The order of the low levels of Li₂H₂⁶⁺ (75° rhombus, R = 1.25 bohr)

Two electrons move in the continuum around fixed nuclei: H(1), Li(1), H(2) and Li(2) go round a rhombus of side R, whose angle at H(1) is 75°, where R = 1.25. In atomic units Ĥ = h₁ + h₂ + 1/r₁₂, with h = −∇²/2 − 1/r_H(1) − 3/r_Li(1) − 1/r_H(2) − 3/r_Li(2). Energies omit the nuclear repulsion, 4·3/1.25 + 9/1.522 + 1/1.983 ≈ 16.018. The point group is D2h, with H(1) at (0.99, 0, 0), Li(1) at (0, 0.76, 0), H(2) at (−0.99, 0, 0) and Li(2) at (0, −0.76, 0). Levels are numbered 1¹Ag, 2¹Ag, … in each sector. How much of their order can be proved?

Bounds are rounded outwards (lower ones down, upper ones up). Gaps come from the printed numbers.

The states of h below −2.79 are counted by the eigenvalues above 1 of its Birman–Schwinger kernel. Expanding that in 1540 Sturmians, with a bound on the rest, shows that eigenvalue number 12 is at most 0.953, so there are only 11: 4×ag + 2×b₂u + b₃u + b₁u + b₁g + b₃g + b₂g. Gaussian orbitals |i⟩ approximate those, and 3×b₃u + 2×b₁u + 4×ag + 2×b₂u + b₁g + b₃g + b₂g more allow for correlation. Bounds on their residuals prove h ≥ Σ eᵢ|i⟩⟨i| − 2.79(1 − P), where P projects on all 25. These are the main ones used below, with their radius about the centre of charge, their mean inverse distance from each kind of centre (which shows where they sit) and their e:

orbital | √⟨r²⟩ | ⟨1/r_H(1)⟩ | ⟨1/r_Li(1)⟩ | e
1ag | 0.844 | 0.87 | 1.75 | −8.480
1b₂u | 0.930 | 0.79 | 1.95 | −7.752
1b₃u | 1.18 | 1.15 | 0.86 | −5.071
2ag | 1.17 | 1.03 | 1.15 | −4.524
1b₁u | 1.2 | 0.74 | 0.86 | −4.434
3ag | 1.7 | 0.68 | 0.76 | −3.711

Without repulsion a configuration has its bare energy, the sum of its e. A state with an electron outside P is only known to lie above −8.480 − 2.79 = −11.270, a ceiling on every bound from these orbitals. Bazley's projection restores part of the repulsion: by Cauchy–Schwarz, 1/r₁₂ is at least the operator that is (Q r₁₂ Q)⁻¹ on a set Q of configurations and 0 elsewhere, so that replacement lowers every level. Here Q holds all 625 products, and the true Ĥ in the same space gives upper bounds (19 s). Each gap is relative to the level's distance below the one-electron ion at −8.479.

level | leading configuration (uncertified) | its bare energy | lower | upper | gap
1¹Ag | (1ag)² 90% | −8.480 − 8.480 = −16.960 | −15.917 | −15.882 | 0.47%
1³B₂u | 1ag 1b₂u over 99% | −8.480 − 7.752 = −16.232 | −15.529 | −15.521 | 0.11%
1¹B₂u | 1ag 1b₂u 97% | −8.480 − 7.752 = −16.232 | −14.639 | −14.489 | 2.5%
2¹Ag | (1b₂u)² 87% | −7.752 − 7.752 = −15.504 | −14.226 | −14.103 | 2.2%
1³B₃u | 1ag 1b₃u 99% | −8.480 − 5.071 = −13.551 | −12.792 | −12.777 | 0.35%
1¹B₃u | 1ag 1b₃u 98% | −8.480 − 5.071 = −13.551 | −12.664 | −12.627 | 0.89%
1³Ag | 1ag 2ag 98% | −8.480 − 4.524 = −13.004 | −12.202 | −12.178 | 0.65%
1³B₁u | 1ag 1b₁u 99% | −8.480 − 4.434 = −12.914 | −12.170 | −12.154 | 0.44%
1¹B₁u | 1ag 1b₁u 97% | −8.480 − 4.434 = −12.914 | −12.068 | −12.031 | 1.0%
1³B₁g | 1b₂u 1b₃u 98% | −7.752 − 5.071 = −12.823 | −12.059 | −12.043 | 0.45%
1¹B₁g | 1b₂u 1b₃u 94% | −7.752 − 5.071 = −12.823 | −12.050 | −12.028 | 0.62%
3¹Ag | 1ag 2ag 91% | −8.480 − 4.524 = −13.004 | −12.035 | −11.946 | 2.6%
2³Ag | 1ag 3ag 97% | −8.480 − 3.711 = −12.191 | −11.560 | −11.544 | 0.52%
2³B₂u | 1b₂u 2ag 98% | −7.752 − 4.524 = −12.276 | −11.525 | −11.503 | 0.73%
4¹Ag | 1ag 3ag 91% | −8.480 − 3.711 = −12.191 | −11.470 | −11.426 | 1.5%
1¹B₃g | 1b₂u 1b₁u 82% | −7.752 − 4.434 = −12.186 | −11.464 | −11.449 | 0.51%
1³B₃g | 1b₂u 1b₁u 92% | −7.752 − 4.434 = −12.186 | −11.457 | −11.443 | 0.47%

The same calculation puts every other level at −11.325 or above, so exactly 9·1 + 8·3 = 33 states lie lower, counting each level's spin and spatial degeneracy. The proved order is 1¹Ag < 1³B₂u < 1¹B₂u < 2¹Ag < 1³B₃u < 1¹B₃u < 1³Ag < 1³B₁u < {1¹B₁u, 1³B₁g, 1¹B₁g, 3¹Ag} < 2³Ag < 2³B₂u < {4¹Ag, 1¹B₃g, 1³B₃g}, with chains of overlapping enclosures in braces. Within braces, 1³B₁g lies below 3¹Ag. Repulsion puts 1³B₁g below 3¹Ag, although 1b₂u 1b₃u starts 0.181 above 1ag 2ag.

Separate Temple–Lehmann bounds with correlated Gaussians narrow 1¹Ag to [−15.884340, −15.884314], 1³B₂u to [−15.5219756, −15.5219564], 1¹B₂u to [−14.5011960, −14.5011245] and 2¹Ag to [−14.113493, −14.113433].

Where one configuration makes up at least half of both a triplet and a singlet of the same symmetry, the best of these enclosures test Hund's rule. The means are those of the pure configuration in each spin:

configuration | levels | ⟨r₁₂⟩ | ⟨1/r₁₂⟩ | singlet − triplet | lower level
1ag 1b₂u | 1³B₂u, 1¹B₂u | 1.52, 0.726 | 0.718, 1.87 | [1.0207604, 1.0208511] | triplet
1ag 1b₃u | 1³B₃u, 1¹B₃u | 1.44, 1.27 | 0.793, 0.983 | [0.113, 0.165] | triplet
1ag 2ag | 1³Ag, 3¹Ag | 1.36, 1.30 | 0.848, 1.10 | [0.143, 0.256] | triplet
1ag 1b₁u | 1³B₁u, 1¹B₁u | 1.48, 1.33 | 0.786, 0.952 | [0.086, 0.139] | triplet
1b₂u 1b₃u | 1³B₁g, 1¹B₁g | 1.42, 1.40 | 0.806, 0.873 | [−0.007, 0.031] | undecided
1ag 3ag | 2³Ag, 4¹Ag | 1.76, 1.71 | 0.675, 0.819 | [0.074, 0.134] | triplet
1b₂u 1b₁u | 1³B₃g, 1¹B₃g | 1.46, 1.44 | 0.795, 0.872 | [−0.021, 0.008] | undecided